A rank-one comparison for the transverse-field Ising model on a graph of six sites and eight bonds

Each site has a spin ½ with Pauli matrices X, Y, Z, and a string is a product of these. Enclose the lowest eigenvalue E₀ of
  (a) H = Z₁Z₂ + Z₁Z₃ + Z₂Z₃ + Z₂Z₄ + Z₃Z₄ + Z₃Z₅ + Z₄Z₅ + Z₄Z₆ − 2X₁ − 2X₂ − 2X₃ − 2X₄ − 2X₅ − 2X₆
  (b) H = 2Z₁Z₂ + Z₁Z₃ + 2Z₂Z₃ + Z₂Z₄ + Z₃Z₄ + 2Z₃Z₅ + 2Z₄Z₅ + Z₄Z₆ − 4X₁ − 4X₂ − 4X₃ − 4X₄ − 4X₅ − 4X₆
  (c) H = Z₁Z₂ + 2Z₁Z₃ + Z₂Z₃ + 2Z₂Z₄ + Z₃Z₄ + 2Z₃Z₅ + Z₄Z₅ + 2Z₄Z₆ − 4X₁ − 4X₂ − 4X₃ − 3X₄ − 3X₅ − 4X₆

Bounds, including intermediate ones, are rounded outwards (lower ones down, upper ones up). Percentages come from the rounded numbers as printed.

(a) Write H = T + V, with T the field. Flipping all spins changes neither. In the Z basis and in binary order from all up, with the first spin kept up, V = 8, 6, 4, 2, 0, 2, 0, 2, 0, −2, 0, −2, −4, −2, 0, 2, 2, 0, −2, −4, −2, 0, −2, 0, −2, −4, −2, −4, −2, 0, 2, 4. Adding the two minima gives E₀ ≥ −12 − 4 = −16.

By Perron–Frobenius the ground state is even under that flip, and an even excitation of T's ground state φ reverses at least two X's. In the even sector, T's lowest level is −12 and its next is Δ = 2(2 + 2) = 8 higher, so there T ≥ −4 − 8|φ⟩⟨φ|. With D = V + 8.84, this gives H + 12.84 ≥ D − Δ|φ⟩⟨φ|. As D is positive, the right side is nonnegative just when ⟨φ|D⁻¹|φ⟩ ≤ 1/Δ, and φ weights all configurations equally. Counting equal values of V together, 32⟨φ|D⁻¹|φ⟩ is
  4/4.84 + 9/6.84 + 9/8.84 + 6/10.84 + 2/12.84 + 1/14.84 + 1/16.84 ≤ 3.9964 ≤ 32/8,
which proves E₀ ≥ −12.84.

For an upper bound, take these blocks side by side (unnormalized, with Z = 1 on ↑):
  2|↑↑↑⟩ + 3|↑↑↓⟩ + 3|↑↓↑⟩ + 3|↑↓↓⟩ + 3|↓↑↑⟩ + 3|↓↑↓⟩ + 3|↓↓↑⟩ + 2|↓↓↓⟩ on sites 1, 2 and 3, with ⟨X₁⟩ = ⟨X₂⟩ = ⟨X₃⟩ = 30/31, ⟨Z₂⟩ = ⟨Z₃⟩ = 0, ⟨Z₁Z₂⟩ = ⟨Z₁Z₃⟩ = ⟨Z₂Z₃⟩ = −5/31
  3|↑↑↑⟩ + 4|↑↑↓⟩ + 4|↑↓↑⟩ + 5|↑↓↓⟩ + 5|↓↑↑⟩ + 4|↓↑↓⟩ + 4|↓↓↑⟩ + 3|↓↓↓⟩ on sites 4, 5 and 6, with ⟨X₄⟩ = 31/33, ⟨Z₄⟩ = ⟨Z₅⟩ = 0, ⟨X₅⟩ = ⟨X₆⟩ = 32/33, ⟨Z₄Z₅⟩ = ⟨Z₄Z₆⟩ = −8/33
A term's mean is the product of its parts' means in the blocks. This gives ⟨H⟩ = −5/31 − 5/31 − 5/31 − 8/33 − 8/33 − 2·(30/31) − 2·(30/31) − 2·(30/31) − 2·(31/33) − 2·(32/33) − 2·(32/33) ≤ −12.5327.

Hence −12.84 ≤ E₀ ≤ −12.5327, a gap of 58% of the trial energy's depth below the lowest level of the field alone (at −12). Numerically (uncertified) E₀ ≈ −12.8092, so the upper bound has 90% of the slack.

(b) Now V = 12, 10, 4, 2, 2, 4, 2, 4, 0, −2, 0, −2, −6, −4, 2, 4, 2, 0, −6, −8, −4, −2, −4, −2, −2, −4, −2, −4, −4, −2, 4, 6. Adding the two minima gives E₀ ≥ −24 − 8 = −32.

In the even sector, T's lowest level is −24 and its next is Δ = 2(4 + 4) = 16 higher, so there T ≥ −8 − 16|φ⟩⟨φ|. With D = V + 17.11, this gives H + 25.11 ≥ D − Δ|φ⟩⟨φ|. Then 32⟨φ|D⁻¹|φ⟩ is
  1/9.11 + 2/11.11 + 6/13.11 + 7/15.11 + 3/17.11 + 5/19.11 + 5/21.11 + 1/23.11 + 1/27.11 + 1/29.11 ≤ 1.9991 ≤ 32/16,
which proves E₀ ≥ −25.11.

For an upper bound, start from the state with X₁ = X₂ = X₃ = X₄ = X₅ = X₆ = 1. With c = cos θ and s = sin θ, U = exp(iθG/2) has U†PU = cP + i·sPG if P anticommutes with G. Apply U in turn for
  G = Y₄Z₅, c₁ = 24/25, s₁ = −7/25
  G = Y₁Z₂, c₂ = 24/25, s₂ = −7/25
  G = Z₃Y₅, c₃ = 24/25, s₃ = −7/25
  G = Y₂Z₃, c₄ = 24/25, s₄ = −7/25
Only products of the fixed strings have nonzero means in the starting state, so ⟨Z₁Z₂⟩ = s₂c₄ = −168/625, ⟨Z₁Z₃⟩ = ⟨Z₂Z₄⟩ = ⟨Z₃Z₄⟩ = ⟨Z₄Z₆⟩ = 0, ⟨Z₂Z₃⟩ = c₂s₄ = −168/625, ⟨Z₃Z₅⟩ = c₁s₃ = −168/625, ⟨Z₄Z₅⟩ = s₁c₃ = −168/625, ⟨X₁⟩ = c₂ = 24/25, ⟨X₂⟩ = c₂c₄ = 576/625, ⟨X₃⟩ = c₃c₄ = 576/625, ⟨X₄⟩ = c₁ = 24/25, ⟨X₅⟩ = c₁c₃ = 576/625, ⟨X₆⟩ = 1. This gives ⟨H⟩ = 2·(−168/625) + 2·(−168/625) + 2·(−168/625) + 2·(−168/625) − 4·(24/25) − 4·(576/625) − 4·(576/625) − 4·(24/25) − 4·(576/625) − 4 = −24.8896.

Hence −25.11 ≤ E₀ ≤ −24.8896, a gap of 25% of the trial energy's depth below the lowest level of the field alone (at −24). Numerically E₀ ≈ −25.0780, so the upper bound has 85% of the slack.

(c) Now V = 12, 8, 6, 2, 0, 4, −2, 2, 0, −4, 2, −2, −8, −4, −2, 2, 4, 0, −2, −6, 0, 4, −2, 2, −4, −8, −2, −6, −4, 0, 2, 6. Adding the two minima gives E₀ ≥ −22 − 8 = −30.

In the even sector, T's lowest level is −22 and its next is Δ = 2(3 + 3) = 12 higher, so there T ≥ −10 − 12|φ⟩⟨φ|. With D = V + 13.6, this gives H + 23.6 ≥ D − Δ|φ⟩⟨φ|. Then 32⟨φ|D⁻¹|φ⟩ is
  2/5.6 + 2/7.6 + 4/9.6 + 6/11.6 + 5/13.6 + 6/15.6 + 3/17.6 + 2/19.6 + 1/21.6 + 1/25.6 ≤ 2.6644 ≤ 32/12,
which proves E₀ ≥ −23.6.

For an upper bound, take these blocks side by side:
  3|↑↑↑⟩ + 4|↑↑↓⟩ + 5|↑↓↑⟩ + 4|↑↓↓⟩ + 4|↓↑↑⟩ + 5|↓↑↓⟩ + 4|↓↓↑⟩ + 3|↓↓↓⟩ on sites 1, 3 and 5, with ⟨X₁⟩ = ⟨X₅⟩ = 32/33, ⟨Z₁⟩ = ⟨Z₃⟩ = ⟨Z₅⟩ = 0, ⟨X₃⟩ = 31/33, ⟨Z₁Z₃⟩ = ⟨Z₃Z₅⟩ = −8/33
  3|↑↑↑⟩ + 4|↑↑↓⟩ + 5|↑↓↑⟩ + 4|↑↓↓⟩ + 4|↓↑↑⟩ + 5|↓↑↓⟩ + 4|↓↓↑⟩ + 3|↓↓↓⟩ on sites 2, 4 and 6, with ⟨X₂⟩ = ⟨X₆⟩ = 32/33, ⟨Z₂⟩ = ⟨Z₄⟩ = 0, ⟨X₄⟩ = 31/33, ⟨Z₂Z₄⟩ = ⟨Z₄Z₆⟩ = −8/33
This gives ⟨H⟩ = 2·(−8/33) + 2·(−8/33) + 2·(−8/33) + 2·(−8/33) − 4·(32/33) − 4·(32/33) − 4·(31/33) − 3·(31/33) − 3·(32/33) − 4·(32/33) = −761/33 ≤ −23.0606.

Hence −23.6 ≤ E₀ ≤ −23.0606, a gap of 51% of the trial energy's depth below the lowest level of the field alone (at −22). Numerically E₀ ≈ −23.2716, so the lower bound has 61% of the slack.